# Onsager's bound, improved by the squares of the random-phase approximation: one C≡C bond of phenylacetylene with its C1–C2 bond stretched to 1.55 Å

Phenylacetylene (C₈H₆, SMILES C#Cc1ccccc1, with its heavy atoms numbered from the left), with its C1–C2 bond stretched from 1.20 to 1.55 Å. It lies in the yz plane. We keep 6 electrons in 6 localized RHF/6-31G orbitals, and freeze the other 48. Filled in the mean field: 1 = σ(C1–C2), 2 = πy(C1–C2), 3 = πx(C1–C2). Empty: 4 = πy*(C1–C2), 5 = πx*(C1–C2), 6 = σ*(C1–C2).

H = Σ h_pq E_pq + ½ Σ (pq|rs) (E_pq E_rs − δ_qr E_ps), where E_pq = a†_p↑ a_q↑ + a†_p↓ a_q↓. It is defined by these rounded integrals, in units of 5 millihartree, with h_pq = h_qp and (pq|rs) = (qp|rs) = (rs|pq). Any others are zero.
h11 = −639, h22 = −479, h33 = −470, h44 = −455, h55 = −441, h66 = −475, h16 = −1, h24 = 1, h35 = 1
(11|11) = 131, (11|22) = 94, (11|33) = 92, (11|44) = 97, (11|55) = 95, (11|66) = 130, (22|22) = 85, (22|33) = 77, (22|44) = 89, (22|55) = 81, (22|66) = 96, (33|33) = 82, (33|44) = 81, (33|55) = 85, (33|66) = 95, (44|44) = 97, (44|55) = 87, (44|66) = 103, (55|55) = 94, (55|66) = 101, (66|66) = 137
(12|12) = 12, (13|13) = 12, (14|14) = 6, (15|15) = 6, (16|16) = 31, (23|23) = 3, (24|24) = 29, (25|25) = 3, (26|26) = 6, (34|34) = 3, (35|35) = 27, (36|36) = 6, (45|45) = 4, (46|46) = 9, (56|56) = 9
(11|16) = −1, (11|24) = −2, (11|35) = −2, (22|24) = −1, (22|35) = −1, (33|16) = 2, (33|24) = 1, (33|35) = 2, (44|16) = −1, (44|24) = −1, (44|35) = −1, (55|16) = −4, (55|24) = −4, (55|35) = −4, (66|24) = −1, (66|35) = −1
(12|14) = −1, (12|46) = 10, (13|15) = −1, (13|56) = 9, (14|26) = 6, (15|36) = 6, (15|56) = −1, (16|24) = 23, (16|35) = 22, (23|45) = 3, (24|35) = 23, (25|34) = 3

Proved bounds are rounded outwards, the gaps between them come from the printed numbers, and a number after “at most” is rounded up. Means, estimates and other approximate numbers below are rounded one at a time, so a list of them can miss its exact total in the last digit, and one that shows as zero may just be small. The bounds and gains that are used to compare choices come from unrounded coefficients, so a proof with rounded ones can differ from them. Choices that are combined are tuned again together, so their gains do not simply add.

The aim is to bound the lowest energy E of 6 electrons from below, by writing H as nonnegative operators plus a one-electron operator. Write E12 for E_pq with p = 1 and q = 2, n1 = E11, T12 = E12 + E21 and |A|² = A†A.

## The repulsion as a sum of squares

Measure the densities from their mean-field values: δn1 = n1 − 2, δn2 = n2 − 2, δn3 = n3 − 2, δn4 = n4, δn5 = n5 and δn6 = n6. Let X_pq be δn_p for p = q and T_pq for p < q, and W = ½ Σ (pq|rs) X_pq X_rs, summed over p ≤ q and r ≤ s. Then H − W = Σ h_pq E_pq + J − S. Here J is the mean field's Hartree potential less its Hartree energy, and S = ½ Σ (pr|rq) E_pq is the self-interaction:
J = −1648 + 634 n1 + 512 n2 + 502 n3 + 534 n4 + 522 n5 + 642 n6 + 2 T16 − 4 T24 − 2 T35
S = 99 n1 + 69 n2 + 66.5 n3 + 74 n4 + 71.5 n5 + 99 n6 − T16 − 1.5 T24 − 1.5 T35

With exact Coulomb integrals W would be a sum of squares, but with these rounded ones, completing squares in the order δn1, δn2, δn3, δn4, δn5, δn6, T12, T13, T14, T15, T16, T23, T24, T25, T26 gives the last of them the weight −0.042. A numerical search for a cheap repair leads us to add 0.25 T12² + 0.25 T14² + 0.25 T15² + 0.25 T25² + 0.5 T46² to W, and take it off again with T12² ≤ 8 − 2 n1 − 2 n2, T14² ≤ 4, T15² ≤ 4, T25² ≤ 4 and T46² ≤ 2 n4 + 2 n6. These hold because T_pq² is at most 0, 1, 4, 1 and 0 when orbitals p and q hold 0, 1, 2, 3 and 4 electrons.

Completing the square in each X in turn (a Cholesky factorization) writes W as a sum of squares of Hermitian operators, whose weights are all positive: δn1 66, δn2 8.8, δn3 5.3, δn4 1.8, δn5 2.4, δn6 1.7, T12 6.3, T13 6.0, T14 3.2, T15 3.2, T16 11, T23 1.5, T24 5.8, T25 1.8, T26 0.20, T34 0.21, T35 3.4, T36 0.19, T45 0.50, T46 0.24, T56 1.1. Dropping W, as Onsager did, leaves
H ≥ −1653 − 103.5 n1 − 35.5 n2 − 34.5 n3 + 4 n4 + 9.5 n5 + 67 n6 + 2 T16 − 1.5 T24 + 0.5 T35
A one-electron operator is least when the lowest eigenvectors of its matrix are filled with two electrons each. Its eigenvalues, rounded down, are −103.53, −35.56, −34.51, 4.05, 9.5 and 67.02, so E ≥ −1653 − 2·103.53 − 2·35.56 − 2·34.51 = −2000.2. Here and below, weights and slacks are shown rounded, but the weights' signs and the bounds on the eigenvalues were checked in exact arithmetic.

## A trial state

H is small enough to diagonalize numerically, so we use the ground state and its energy to choose a short trial state, allowing up to seven configurations and 26 determinants in all. For an upper bound, mix these configurations, where |2↑↓↑↓0⟩ means a†_1↑ a†_1↓ a†_2↑ a†_3↓ a†_4↑ a†_5↓ acting on the vacuum, and so on:
φ1 = |222000⟩
φ2 = |2↑↑↓↓0⟩ + |2↑↓↑↓0⟩ − 2|2↑↓↓↑0⟩ − 2|2↓↑↑↓0⟩ + |2↓↑↓↑0⟩ + |2↓↓↑↑0⟩
φ3 = |↑↑2↓0↓⟩ − 2|↑↓2↑0↓⟩ + |↑↓2↓0↑⟩ + |↓↑2↑0↓⟩ − 2|↓↑2↓0↑⟩ + |↓↓2↑0↑⟩
φ4 = |202200⟩
φ5 = |220020⟩
φ6 = |↑2↑0↓↓⟩ − 2|↑2↓0↑↓⟩ + |↑2↓0↓↑⟩ + |↓2↑0↑↓⟩ − 2|↓2↑0↓↑⟩ + |↓2↓0↑↑⟩
φ7 = |022002⟩
The determinant |222000⟩ has the energy −2·639 − 2·479 − 2·470 + 131 + 85 + 82 + 4·94 + 4·92 + 4·77 − 2·12 − 2·12 − 2·3 = −1880. By the Slater–Condon rules, the lower triangle of ⟨φi|H + 1880|φj⟩ is
φ1: 0
φ2: −138, 1602
φ3: 138, −288, 3330
φ4: 29, −120, 78, 100
φ5: 27, −120, 0, 0, 110
φ6: 132, −294, 378, 0, 78, 3354
φ7: 31, 0, 78, 0, 0, 78, 378
Take ψ = 200 φ1 + 9 φ2 − 5 φ3 − 35 φ4 − 29 φ5 − 5 φ6 − 13 φ7. Then ⟨ψ|H + 1880|ψ⟩ = −1061726 and ⟨ψ|ψ⟩ = 43807, so E ≤ −1880 − 1061726/43807 ≤ −1904.23.

## Where the slack is

Dropping W treats every X as if it could stay at zero. But in |222000⟩ a transition density T_ia, from an orbital i to an emptier orbital a, has ⟨T_ia²⟩ = n_i − n_a, so the loss should be near ½ Σ (n_i − n_a)(ia|ia) = 6 + 6 + 31 + 29 + 3 + 6 + 3 + 27 + 6 = 117. The bounds are in fact about 95.97 apart, of which ⟨W⟩ in ψ is 84.13, and 10.17 is the one-electron operator's mean in ψ above its minimum. Making W positive costs 1.66. Rounding accounts for the remaining 0.01.

## Squares that nearly vanish on the ground state

The de-excitation E_ia gives zero on the mean-field state, so a square built around it wastes little. With a little T_ia added, w E_ia + c T_ia = (w + c) E_ia + c E_ai has the form of an annihilation operator of the random-phase approximation. For any C = Σ c_pq X_pq and w > 0,
|w E_ia + C|²/w = w E_ai E_ia + ½ (T_ia C + C T_ia) + C²/w + ½ [E_ai − E_ia, C].
The two middle terms come out of W. The commutator is a one-electron operator, by [E_pq, E_rs] = δ_qr E_ps − δ_ps E_rq. The first term has to be paid for by the gap between the two orbitals' levels, which are the coefficients of n_i and n_a in the bound on H above. The operator E_ai E_ia is at most 2, and vanishes if a is empty or i is full, so for any split w = u + v with u, v ≥ 0,
2u (2 − n_i) + 2v n_a − w E_ai E_ia ≥ 0.
Subtracting this from H raises level i by 2u and lowers level a by 2v. For an estimate take C = c T_ia alone. It uses up the term ½ K T_ia² of W, where K = (ia|ia), when c + c²/w = K/2, and its commutator c (n_a − n_i) then gains c for each electron that i has more than a. The levels meet when 2w + 2c reaches their gap Δ, which gives c = KΔ/(2K + 2Δ).

| excitation i → a | K | Δ | c | w | estimated gain |
| --- | --- | --- | --- | --- | --- |
| 1 → 4 | 6 | 107.5 | 2.84 | 50.9 | 5.7 |
| 1 → 5 | 6 | 113 | 2.85 | 53.7 | 5.7 |
| 1 → 6 | 31 | 170.5 | 13.12 | 72.1 | 26.2 |
| 2 → 4 | 29 | 39.5 | 8.36 | 11.4 | 16.7 |
| 2 → 5 | 3 | 45 | 1.4 | 21.1 | 2.8 |
| 2 → 6 | 6 | 102.5 | 2.83 | 48.4 | 5.7 |
| 3 → 4 | 3 | 38.5 | 1.4 | 17.9 | 2.8 |
| 3 → 5 | 27 | 44 | 8.37 | 13.6 | 16.7 |
| 3 → 6 | 6 | 101.5 | 2.83 | 47.9 | 5.7 |

Excitations that share an orbital have to share its distance from the Fermi level, so begin with the best set that share none, leaving out any that gains under a tenth as much as the largest. That is 1 → 6, 2 → 4 and 3 → 5, for an estimated gain of 59.6. Once T_ia² is used up, W can stay positive only if its other terms with T_ia go too. So each further X_pq enters C with about (ia|pq)/(1 + 2c/w), less whatever any other squares already take of that coupling. Since all the levels have to fit around one Fermi level, we take w and its split into u and v from a numerical optimization of every coefficient, and then tune them to suit this rule for C.

For 1 → 6 take u = 35 and v = 30:
140 − 70 n1 + 60 n6 − 65 E61E16 ≥ 0
|65 E16 + C16|²/65 ≥ 0, with C16 = 12.33 T16 − 0.4 δn1 + 0.2 δn2 + 1.3 δn3 − 0.6 δn4 − 2.3 δn5 + 0.2 δn6 + 12.12 T24 + 11.35 T35
½ [E61 − E16, C16] = −12.33 n1 + 12.33 n6 − 0.3 T16

For 2 → 4 take u = 6.2 and v = 4.8:
24.8 − 12.4 n2 + 9.6 n4 − 11 E42E24 ≥ 0
|11 E24 + C24|²/11 ≥ 0, with C24 = 6.51 T24 − 0.6 δn1 − 0.4 δn2 − 0.3 δn4 − δn5 − 0.4 δn6 + 2.05 T16 + 3.98 T35
½ [E42 − E24, C24] = −6.51 n2 + 6.51 n4 − 0.05 T24

For 3 → 5 take u = 6.2 and v = 8:
24.8 − 12.4 n3 + 16 n5 − 14.2 E53E35 ≥ 0
|14.2 E35 + C35|²/14.2 ≥ 0, with C35 = 6.81 T35 − 0.7 δn1 − 0.4 δn2 + 0.8 δn3 − 0.3 δn4 − 1.3 δn5 − 0.4 δn6 + 2.48 T16 + 5.14 T24
½ [E53 − E35, C35] = −6.81 n3 + 6.81 n5 + 1.05 T35

Subtract all these nonnegative operators from H. An exact Cholesky factorization confirms that what remains of W is still a sum of squares. Its terms in the T_ia² are roughly
3.3 T14² + 3.3 T15² + 0.016 T16² + 0.017 T24² + 1.8 T25² + 3.0 T26² + 1.5 T34² + 0.0022 T35² + 3.0 T36²
Dropping it leaves
H ≥ −1842.6 − 21.17 n1 − 16.59 n2 − 15.29 n3 − 12.11 n4 − 13.31 n5 − 5.33 n6 + 2.3 T16 − 1.45 T24 − 0.55 T35
Its eigenvalues, rounded down, are −21.5, −17.02, −15.44, −13.17, −11.69 and −5.01, so E ≥ −1842.6 − 2·21.5 − 2·17.02 − 2·15.44 = −1950.52.

The lower bound is at most 46.29 below the upper bound. Evaluating each nonnegative part in ψ shows where that slack lies.

| part | slack |
| --- | --- |
| the bound on E61E16 | 0.95 |
| the square for 1 → 6 | 2.89 |
| the bound on E42E24 | 0.77 |
| the square for 2 → 4 | 2.66 |
| the bound on E53E35 | 0.75 |
| the square for 3 → 5 | 2.61 |
| making W positive | 1.66 |
| what remains of W | 31.31 |
| the one-electron part | 2.67 |
| rounding of the total and of the rows above | 0.02 |

## What to add next

- A square for another excitation takes its exchange integral out of W, but competes for the same gaps.
- The bound on E_ai E_ia is loose when both electrons have moved from i to a. Squares of pair operators can put that slack to use. A plain square leaves a loss of K − 2c = K²/(K + Δ), which is roughly twice the pair's true correlation energy, so they should win back about half of that.
- Any sum q of the δn is an integer, so q(q + 1) ≥ 0 and q(q − 1) ≥ 0. Subtracting a multiple of the first spends some of W to lower those orbitals' levels, and of the second to raise them, which can leave more room for u and v.
- A leftover term in T_ia lets the one-electron part mix i and a without paying any repulsion. Centring the squares on another density adds that density's potential, which can cancel the term.

With every coefficient optimized numerically, the inequalities used so far would give about −1949.96. The table has a selection of candidates. Of the other excitations, we try only the five with the largest estimated gains. The last column is how much each candidate would add to that, optimized in the same way (computed, not proved).

| candidate | evidence | gain |
| --- | --- | --- |
| a square for 1 → 4 | what remains of W's T14² term is 6.2 in ψ, and level 4 is now 9.1 above level 1 | 5.27 |
| a square for 1 → 5 | what remains of W's T15² term is 6.2 in ψ, and level 5 is now 7.9 above level 1 | 4.62 |
| a square for 2 → 5 | what remains of W's T25² term is 3.2 in ψ, and level 5 is now 3.3 above level 2 | 1.54 |
| a square for 2 → 6 | what remains of W's T26² term is 5.7 in ψ, and level 6 is now 11.3 above level 2 | 4.78 |
| a square for 3 → 6 | what remains of W's T36² term is 5.7 in ψ, and level 6 is now 10.0 above level 3 | 4.19 |
| pair squares for 1 → 6 | ½ K²/(K + Δ) ≈ 2.38 | 1.61 |
| pair squares for 2 → 4 | ½ K²/(K + Δ) ≈ 6.14 | 1.86 |
| pair squares for 3 → 5 | ½ K²/(K + Δ) ≈ 5.13 | 1.46 |
| a downward shift of levels 3 and 5 | now at −15.3 and −13.3 | 0.00 |
| an upward shift of levels 3 and 5 | now at −15.3 and −13.3 | 0.00 |
| new centres | T24 has the coefficient −1.5, and level 4 is now 4.5 above level 2 | 2.74 |

Go through the best candidates in order of gain, keeping each that still adds enough to those already kept, up to three now and two more in a second and last round. What counts as enough is set afresh in each round, from its best gain and the distance to the upper bound. Take a square for 1 → 4, a square for 2 → 6 and a square for 1 → 5, for a bound of about −1937.48.

After that the others would add: a square for 2 → 5, 1.39; a square for 3 → 6, 2.23; pair squares for 1 → 6, 1.82; pair squares for 2 → 4, 1.74; pair squares for 3 → 5, 1.64; a downward shift of levels 3 and 5, 0.00; an upward shift of levels 3 and 5, 0.00; new centres, 0.51. None of these is much more than a tenth of the distance to the upper bound, so stop there.

## The improved proof

Start again from Onsager's form of H, with new weights and with operators D in place of the C. The weights are found as before, and the D follow the same rule as the C. With that rule and the rounding, the proof can fall short of the optimized bound.

For 1 → 6 take u = 19 and v = 22:
76 − 38 n1 + 44 n6 − 41 E61E16 ≥ 0
|41 E16 + D16|²/41 ≥ 0, with D16 = 11.18 T16 − 0.3 δn1 + 0.2 δn2 + 1.1 δn3 − 0.5 δn4 − 1.9 δn5 + 0.2 δn6 + 9.91 T24 + 9.15 T35
½ [E61 − E16, D16] = −11.18 n1 + 11.18 n6 − 0.25 T16

For 2 → 4 take u = 5.9 and v = 3.9:
23.6 − 11.8 n2 + 7.8 n4 − 9.8 E42E24 ≥ 0
|9.8 E24 + D24|²/9.8 ≥ 0, with D24 = 6.21 T24 − 0.6 δn1 − 0.3 δn2 − 0.2 δn4 − 0.9 δn5 − 0.3 δn6 + 2.37 T16 + 3.68 T35
½ [E42 − E24, D24] = −6.21 n2 + 6.21 n4 − 0.05 T24

For 3 → 5 take u = 6.6 and v = 7.1:
26.4 − 13.2 n3 + 14.2 n5 − 13.7 E53E35 ≥ 0
|13.7 E35 + D35|²/13.7 ≥ 0, with D35 = 6.74 T35 − 0.7 δn1 − 0.4 δn2 + 0.8 δn3 − 0.3 δn4 − 1.2 δn5 − 0.4 δn6 + 3.06 T16 + 5.15 T24
½ [E53 − E35, D35] = −6.74 n3 + 6.74 n5 + T35

For 1 → 4 take u = 8.6 and v = 0:
34.4 − 17.2 n1 − 8.6 E41E14 ≥ 0
|8.6 E14 + D14|²/8.6 ≥ 0, with D14 = 2.21 T14 − 0.7 T12 + 2.07 T26
½ [E41 − E14, D14] = −2.21 n1 + 2.21 n4 − 0.35 T24

For 2 → 6 take u = 0 and v = 7.9:
15.8 n6 − 7.9 E62E26 ≥ 0
|7.9 E26 + D26|²/7.9 ≥ 0, with D26 = 1.99 T26 + 0.2 T12 + 1.9 T14
½ [E62 − E26, D26] = −1.99 n2 + 1.99 n6 + 0.1 T16

For 1 → 5 take u = 8.2 and v = 0:
32.8 − 16.4 n1 − 8.2 E51E15 ≥ 0
|8.2 E15 + D15|²/8.2 ≥ 0, with D15 = 2.49 T15 − 0.6 T13 + 3.7 T36 − 0.6 T56
½ [E51 − E15, D15] = −2.49 n1 + 2.49 n5 + 0.3 T16 − 0.3 T35

Subtract all these nonnegative operators from H. An exact Cholesky factorization confirms that what remains of W is still a sum of squares. Its terms in the T_ia² are roughly
0.015 T14² + 0.0039 T15² + 0.015 T16² + 0.024 T24² + 1.8 T25² + 0.010 T26² + 1.5 T34² + 0.020 T35² + 1.3 T36²
Dropping it leaves
H ≥ −1846.2 − 16.02 n1 − 15.5 n2 − 14.56 n3 − 12.22 n4 − 13.93 n5 − 5.97 n6 + 1.85 T16 − 1.1 T24 − 0.2 T35
Its eigenvalues, rounded down, are −16.35, −15.84, −14.62, −13.88, −11.89 and −5.65, so E ≥ −1846.2 − 2·16.35 − 2·15.84 − 2·14.62 = −1939.82.

The lower bound is at most 35.59 below the upper bound. Evaluating each nonnegative part in ψ shows where that slack lies.

| part | slack |
| --- | --- |
| the bound on E61E16 | 0.60 |
| the square for 1 → 6 | 4.42 |
| the bound on E42E24 | 0.69 |
| the square for 2 → 4 | 2.94 |
| the bound on E53E35 | 0.72 |
| the square for 3 → 5 | 2.87 |
| the bound on E41E14 | 0.37 |
| the square for 1 → 4 | 2.03 |
| the bound on E62E26 | 0.34 |
| the square for 2 → 6 | 1.82 |
| the bound on E51E15 | 0.35 |
| the square for 1 → 5 | 4.64 |
| making W positive | 1.66 |
| what remains of W | 10.15 |
| the one-electron part | 2.00 |
| rounding of the total and of the rows above | −0.01 |

## Result

So −1939.82 ≤ E ≤ −1904.23 is proved for this Hamiltonian. The window is 35.59 wide (about 178 millihartree), against the 24.23 by which the upper bound lies below the mean-field determinant. Diagonalizing in floating point gives E ≈ −1907.63, which isn't part of the proof.

# The same method for one C≡C bond of phenylacetylene

Phenylacetylene (C₈H₆, SMILES C#Cc1ccccc1, with its heavy atoms numbered from the left). It lies in the yz plane. Bond lengths in Å: C1–C2 1.20. We keep 6 electrons in 6 localized RHF/6-31G orbitals, and freeze the other 48. Filled in the mean field: 1 = σ(C1–C2), 2 = πy(C1–C2), 3 = πx(C1–C2). Empty: 4 = πy*(C1–C2), 5 = πx*(C1–C2), 6 = σ*(C1–C2).

H = Σ h_pq E_pq + ½ Σ (pq|rs) (E_pq E_rs − δ_qr E_ps), where E_pq = a†_p↑ a_q↑ + a†_p↓ a_q↓. It is defined by these rounded integrals, in units of 5 millihartree, with h_pq = h_qp and (pq|rs) = (qp|rs) = (rs|pq). Any others are zero.
h11 = −753, h22 = −546, h33 = −541, h44 = −486, h55 = −477, h66 = −427, h24 = 3, h35 = 3
(11|11) = 153, (11|22) = 108, (11|33) = 107, (11|44) = 108, (11|55) = 107, (11|66) = 146, (22|22) = 95, (22|33) = 87, (22|44) = 98, (22|55) = 89, (22|66) = 108, (33|33) = 94, (33|44) = 90, (33|55) = 96, (33|66) = 107, (44|44) = 105, (44|55) = 95, (44|66) = 113, (55|55) = 102, (55|66) = 112, (66|66) = 150
(12|12) = 16, (13|13) = 16, (14|14) = 6, (15|15) = 6, (16|16) = 28, (23|23) = 4, (24|24) = 28, (25|25) = 3, (26|26) = 7, (34|34) = 3, (35|35) = 27, (36|36) = 6, (45|45) = 4, (46|46) = 10, (56|56) = 10
(11|24) = −1, (11|35) = −1, (22|24) = −1, (22|35) = −1, (44|16) = −1, (44|24) = −2, (44|35) = −1, (55|16) = −2, (55|24) = −2, (55|35) = −2, (66|24) = −1, (66|35) = −1
(12|46) = 12, (13|56) = 11, (14|26) = 6, (15|36) = 6, (15|56) = −1, (16|24) = 21, (16|35) = 21, (23|45) = 4, (24|35) = 22, (25|34) = 3

The aim is to bound the lowest energy E of 6 electrons from below, by writing H as nonnegative operators plus a one-electron operator.

## The repulsion as a sum of squares

Measure the densities from their mean-field values: δn1 = n1 − 2, δn2 = n2 − 2, δn3 = n3 − 2, δn4 = n4, δn5 = n5 and δn6 = n6. Then H − W = Σ h_pq E_pq + J − S.
J = −1892 + 736 n1 + 580 n2 + 576 n3 + 592 n4 + 584 n5 + 722 n6 − 4 T24 − 4 T35
S = 112.5 n1 + 76.5 n2 + 75 n3 + 78 n4 + 76 n5 + 105.5 n6 − 0.5 T16 − 1.5 T24 − T35

With exact Coulomb integrals W would be a sum of squares, but with these rounded ones, completing squares in the order δn1, δn2, δn3, δn4, δn5, δn6, T12, T13, T14, T15, T16, T23, T24, T25, T26, T34 gives the last of them the weight 0, where a positive one is wanted. A numerical search for a cheap repair leads us to add 0.25 T15² + 0.25 T25² + 0.25 T45² to W, and take it off again with T15² ≤ 4, T25² ≤ 4 and T45² ≤ 2 n4 + 2 n5.

Completing the square in each X in turn (a Cholesky factorization) writes W as a sum of squares of Hermitian operators, whose weights are all positive: δn1 77, δn2 9.4, δn3 6.1, δn4 1.7, δn5 0.87, δn6 1.7, T12 8.0, T13 8.0, T14 3.0, T15 3.3, T16 13, T23 2.0, T24 6.0, T25 1.8, T26 0.50, T34 0.21, T35 3.6, T36 0.23, T45 0.25, T46 0.50, T56 0.22. Dropping W, as Onsager did, leaves
H ≥ −1894 − 129.5 n1 − 42.5 n2 − 40 n3 + 27.5 n4 + 30.5 n5 + 189.5 n6 + 0.5 T16 + 0.5 T24
Its eigenvalues, rounded down, are −129.51, −42.51, −40, 27.5, 30.5 and 189.5, so E ≥ −1894 − 2·129.51 − 2·42.51 − 2·40 = −2318.04.

## A trial state

H is small enough to diagonalize numerically, so we use the ground state and its energy to choose a short trial state, allowing up to seven configurations and 26 determinants in all. For an upper bound, mix these configurations, where |2↑↓↑↓0⟩ means a†_1↑ a†_1↓ a†_2↑ a†_3↓ a†_4↑ a†_5↓ acting on the vacuum, and so on:
φ1 = |222000⟩
φ2 = |2↑↑↓↓0⟩ + |2↑↓↑↓0⟩ − 2|2↑↓↓↑0⟩ − 2|2↓↑↑↓0⟩ + |2↓↑↓↑0⟩ + |2↓↓↑↑0⟩
φ3 = |202200⟩
φ4 = |220020⟩
φ5 = |↑2↑0↓↓⟩ − 2|↑2↓0↑↓⟩ + |↑2↓0↓↑⟩ + |↓2↑0↑↓⟩ − 2|↓2↑0↓↑⟩ + |↓2↓0↑↑⟩
φ6 = |↑↑2↓0↓⟩ − 2|↑↓2↑0↓⟩ + |↑↓2↓0↑⟩ + |↓↑2↑0↓⟩ − 2|↓↑2↓0↑⟩ + |↓↓2↑0↑⟩
φ7 = |022002⟩
The determinant |222000⟩ has the energy −2·753 − 2·546 − 2·541 + 153 + 95 + 94 + 4·108 + 4·107 + 4·87 − 2·16 − 2·16 − 2·4 = −2202. By the Slater–Condon rules, the lower triangle of ⟨φi|H + 2202|φj⟩ is
φ1: 0
φ2: −132, 2346
φ3: 28, −108, 164
φ4: 27, −108, 0, 166
φ5: 126, −234, 0, 60, 5574
φ6: 126, −246, 54, 0, 348, 5568
φ7: 28, 0, 0, 0, 60, 54, 687
Take ψ = 500 φ1 + 19 φ2 − 63 φ3 − 60 φ4 − 9 φ5 − 9 φ6 − 18 φ7. Then ⟨ψ|H + 2202|ψ⟩ = −4555188 and ⟨ψ|ψ⟩ = 264169, so E ≤ −2202 − 4555188/264169 ≤ −2219.24.

## Where the slack is

Dropping W treats every X as if it could stay at zero. But in |222000⟩ a transition density T_ia, from an orbital i to an emptier orbital a, has ⟨T_ia²⟩ = n_i − n_a, so the loss should be near ½ Σ (n_i − n_a)(ia|ia) = 6 + 6 + 28 + 28 + 3 + 7 + 3 + 27 + 6 = 114. The bounds are in fact about 98.80 apart, of which ⟨W⟩ in ψ is 87.72, and 10.02 is the one-electron operator's mean in ψ above its minimum. Making W positive costs 1.06.

## Squares that nearly vanish on the ground state

| excitation i → a | K | Δ | c | w | estimated gain |
| --- | --- | --- | --- | --- | --- |
| 1 → 4 | 6 | 157 | 2.9 | 75.6 | 5.8 |
| 1 → 5 | 6 | 160 | 2.9 | 77.1 | 5.8 |
| 1 → 6 | 28 | 319 | 12.87 | 146.6 | 25.7 |
| 2 → 4 | 28 | 70 | 10.0 | 25.0 | 20.0 |
| 2 → 5 | 3 | 73 | 1.44 | 35.1 | 2.9 |
| 2 → 6 | 7 | 232 | 3.4 | 112.6 | 6.8 |
| 3 → 4 | 3 | 67.5 | 1.44 | 32.3 | 2.9 |
| 3 → 5 | 27 | 70.5 | 9.76 | 25.5 | 19.5 |
| 3 → 6 | 6 | 229.5 | 2.92 | 111.8 | 5.8 |

Excitations that share an orbital have to share its distance from the Fermi level, so begin with the best set that share none, leaving out any that gains under a tenth as much as the largest. That is 1 → 6, 2 → 4 and 3 → 5, for an estimated gain of 65.2. Once T_ia² is used up, W can stay positive only if its other terms with T_ia go too. So each further X_pq enters C with about (ia|pq)/(1 + 2c/w), less whatever any other squares already take of that coupling.

For 1 → 6 take u = 56 and v = 88:
224 − 112 n1 + 176 n6 − 144 E61E16 ≥ 0
|144 E16 + C16|²/144 ≥ 0, with C16 = 12.45 T16 + 0.2 δn1 + 0.2 δn2 − 0.6 δn4 − 1.4 δn5 + 0.2 δn6 + 13.51 T24 + 13.55 T35
½ [E61 − E16, C16] = −12.45 n1 + 12.45 n6

For 2 → 4 take u = 14 and v = 12:
56 − 28 n2 + 24 n4 − 26 E42E24 ≥ 0
|26 E24 + C24|²/26 ≥ 0, with C24 = 8.56 T24 − 0.5 δn1 − 0.5 δn2 − 1.1 δn4 − 0.8 δn5 − 0.5 δn6 + 2.44 T16 + 5.91 T35
½ [E42 − E24, C24] = −8.56 n2 + 8.56 n4 + 0.3 T24

For 3 → 5 take u = 13 and v = 13:
52 − 26 n3 + 26 n5 − 26 E53E35 ≥ 0
|26 E35 + C35|²/26 ≥ 0, with C35 = 8.25 T35 − 0.5 δn1 − 0.5 δn2 − 0.2 δn4 − 0.8 δn5 − 0.5 δn6 + 2.45 T16 + 5.91 T24
½ [E53 − E35, C35] = −8.25 n3 + 8.25 n5 + 0.4 T35

Subtract all these nonnegative operators from H. An exact Cholesky factorization confirms that what remains of W is still a sum of squares. Its terms in the T_ia² are roughly
3.0 T14² + 3.3 T15² + 0.014 T16² + 0.011 T24² + 1.8 T25² + 3.5 T26² + 1.5 T34² + 0.014 T35² + 3.0 T36²
Dropping it leaves
H ≥ −2226 − 5.05 n1 − 5.94 n2 − 5.75 n3 − 5.06 n4 − 3.75 n5 + 1.05 n6 + 0.5 T16 + 0.2 T24 − 0.4 T35
Its eigenvalues, rounded down, are −5.99, −5.83, −5.1, −5.02, −3.68 and 1.09, so E ≥ −2226 − 2·5.99 − 2·5.83 − 2·5.1 = −2259.84.

The lower bound is at most 40.60 below the upper bound.

| part | slack |
| --- | --- |
| the bound on E61E16 | 0.88 |
| the square for 1 → 6 | 1.03 |
| the bound on E42E24 | 1.04 |
| the square for 2 → 4 | 1.55 |
| the bound on E53E35 | 0.97 |
| the square for 3 → 5 | 1.50 |
| making W positive | 1.06 |
| what remains of W | 32.00 |
| the one-electron part | 0.56 |
| rounding of the total and of the rows above | 0.01 |

## What to add next

With every coefficient optimized numerically, the inequalities used so far would give about −2259.48. The table has a selection of candidates. Of the other excitations, we try only the five with the largest estimated gains. The last column is how much each candidate would add to that, optimized in the same way (computed, not proved).

| candidate | evidence | gain |
| --- | --- | --- |
| a square for 1 → 4 | what remains of W's T14² term is 5.8 in ψ, and level 4 is now 0.0 below level 1 | 4.55 |
| a square for 1 → 5 | what remains of W's T15² term is 6.3 in ψ, and level 5 is now 1.3 above level 1 | 5.16 |
| a square for 2 → 5 | what remains of W's T25² term is 3.3 in ψ, and level 5 is now 2.2 above level 2 | 1.99 |
| a square for 2 → 6 | what remains of W's T26² term is 6.8 in ψ, and level 6 is now 7.0 above level 2 | 5.28 |
| a square for 3 → 6 | what remains of W's T36² term is 5.8 in ψ, and level 6 is now 6.8 above level 3 | 4.76 |
| pair squares for 1 → 6 | ½ K²/(K + Δ) ≈ 1.13 | 0.82 |
| pair squares for 2 → 4 | ½ K²/(K + Δ) ≈ 4.00 | 1.75 |
| pair squares for 3 → 5 | ½ K²/(K + Δ) ≈ 3.74 | 1.56 |
| a downward shift of levels 1 and 6 | now at −5.1 and 1.1 | 0.00 |
| an upward shift of levels 2 and 4 | now at −5.9 and −5.1 | 0.00 |
| new centres | T35 has the coefficient −0.4, and level 5 is now 2.0 above level 3 | 0.37 |

Take a square for 2 → 6, a square for 1 → 5 and a square for 3 → 6, for a bound of about −2245.75.

After that the others would add: a square for 1 → 4, 3.22; a square for 2 → 5, 1.83; pair squares for 1 → 6, 1.09; pair squares for 2 → 4, 1.70; pair squares for 3 → 5, 1.58; a downward shift of levels 1 and 6, 0.00; an upward shift of levels 2 and 4, 0.00; new centres, 0.09.

Take a square for 1 → 4 as well, for a bound of about −2242.53.

## The improved proof

Start again from Onsager's form of H, with new weights and with operators D in place of the C.

For 1 → 6 take u = 24 and v = 55:
96 − 48 n1 + 110 n6 − 79 E61E16 ≥ 0
|79 E16 + D16|²/79 ≥ 0, with D16 = 11.45 T16 + 0.2 δn1 + 0.2 δn2 − 0.5 δn4 − 1.2 δn5 + 0.2 δn6 + 10.86 T24 + 10.85 T35
½ [E61 − E16, D16] = −11.45 n1 + 11.45 n6

For 2 → 4 take u = 14 and v = 9:
56 − 28 n2 + 18 n4 − 23 E42E24 ≥ 0
|23 E24 + D24|²/23 ≥ 0, with D24 = 8.19 T24 − 0.5 δn1 − 0.5 δn2 − δn4 − 0.8 δn5 − 0.5 δn6 + 3.16 T16 + 5.51 T35
½ [E42 − E24, D24] = −8.19 n2 + 8.19 n4 + 0.25 T24

For 3 → 5 take u = 13 and v = 11:
52 − 26 n3 + 22 n5 − 24 E53E35 ≥ 0
|24 E35 + D35|²/24 ≥ 0, with D35 = 8 T35 − 0.5 δn1 − 0.5 δn2 − 0.2 δn4 − 0.8 δn5 − 0.5 δn6 + 3.29 T16 + 5.75 T24
½ [E53 − E35, D35] = −8 n3 + 8 n5 + 0.4 T35

For 2 → 6 take u = 0 and v = 18:
36 n6 − 18 E62E26 ≥ 0
|18 E26 + D26|²/18 ≥ 0, with D26 = 2.78 T26 + 2.57 T14
½ [E62 − E26, D26] = −2.78 n2 + 2.78 n6

For 1 → 5 take u = 16 and v = 0:
64 − 32 n1 − 16 E51E15 ≥ 0
|16 E15 + D15|²/16 ≥ 0, with D15 = 2.52 T15 + 2.36 T36 − 0.8 T56
½ [E51 − E15, D15] = −2.52 n1 + 2.52 n5 + 0.4 T16

For 3 → 6 take u = 0 and v = 15:
30 n6 − 15 E63E36 ≥ 0
|15 E36 + D36|²/15 ≥ 0, with D36 = 2.29 T36 + 2.21 T15 + 0.2 T56
½ [E63 − E36, D36] = −2.29 n3 + 2.29 n6 − 0.1 T35

For 1 → 4 take u = 14 and v = 0:
56 − 28 n1 − 14 E41E14 ≥ 0
|14 E14 + D14|²/14 ≥ 0, with D14 = 2.26 T14 + 2 T26
½ [E41 − E14, D14] = −2.26 n1 + 2.26 n4

Subtract all these nonnegative operators from H. An exact Cholesky factorization confirms that what remains of W is still a sum of squares. Its terms in the T_ia² are roughly
0.0082 T14² + 0.0075 T15² + 0.0053 T16² + 0.023 T24² + 1.8 T25² + 0.0049 T26² + 1.5 T34² + 0.023 T35² + 0.012 T36²
Dropping it leaves
H ≥ −2218 − 5.27 n1 − 3.53 n2 − 3.71 n3 − 0.95 n4 − 2.02 n5 − 3.02 n6 + 0.1 T16 + 0.25 T24 − 0.3 T35
Its eigenvalues, rounded down, are −5.28, −3.77, −3.56, −3.02, −1.97 and −0.93, so E ≥ −2218 − 2·5.28 − 2·3.77 − 2·3.56 = −2243.22.

The lower bound is at most 23.98 below the upper bound.

| part | slack |
| --- | --- |
| the bound on E61E16 | 0.48 |
| the square for 1 → 6 | 2.46 |
| the bound on E42E24 | 0.92 |
| the square for 2 → 4 | 1.85 |
| the bound on E53E35 | 0.90 |
| the square for 3 → 5 | 1.74 |
| the bound on E62E26 | 0.35 |
| the square for 2 → 6 | 1.54 |
| the bound on E51E15 | 0.31 |
| the square for 1 → 5 | 1.45 |
| the bound on E63E36 | 0.29 |
| the square for 3 → 6 | 1.31 |
| the bound on E41E14 | 0.27 |
| the square for 1 → 4 | 1.26 |
| making W positive | 1.06 |
| what remains of W | 7.32 |
| the one-electron part | 0.43 |
| rounding of the total and of the rows above | 0.04 |

## Result

So −2243.22 ≤ E ≤ −2219.24 is proved for this Hamiltonian. The window is 23.98 wide (about 120 millihartree), against the 17.24 by which the upper bound lies below the mean-field determinant. Diagonalizing in floating point gives E ≈ −2220.57, which isn't part of the proof.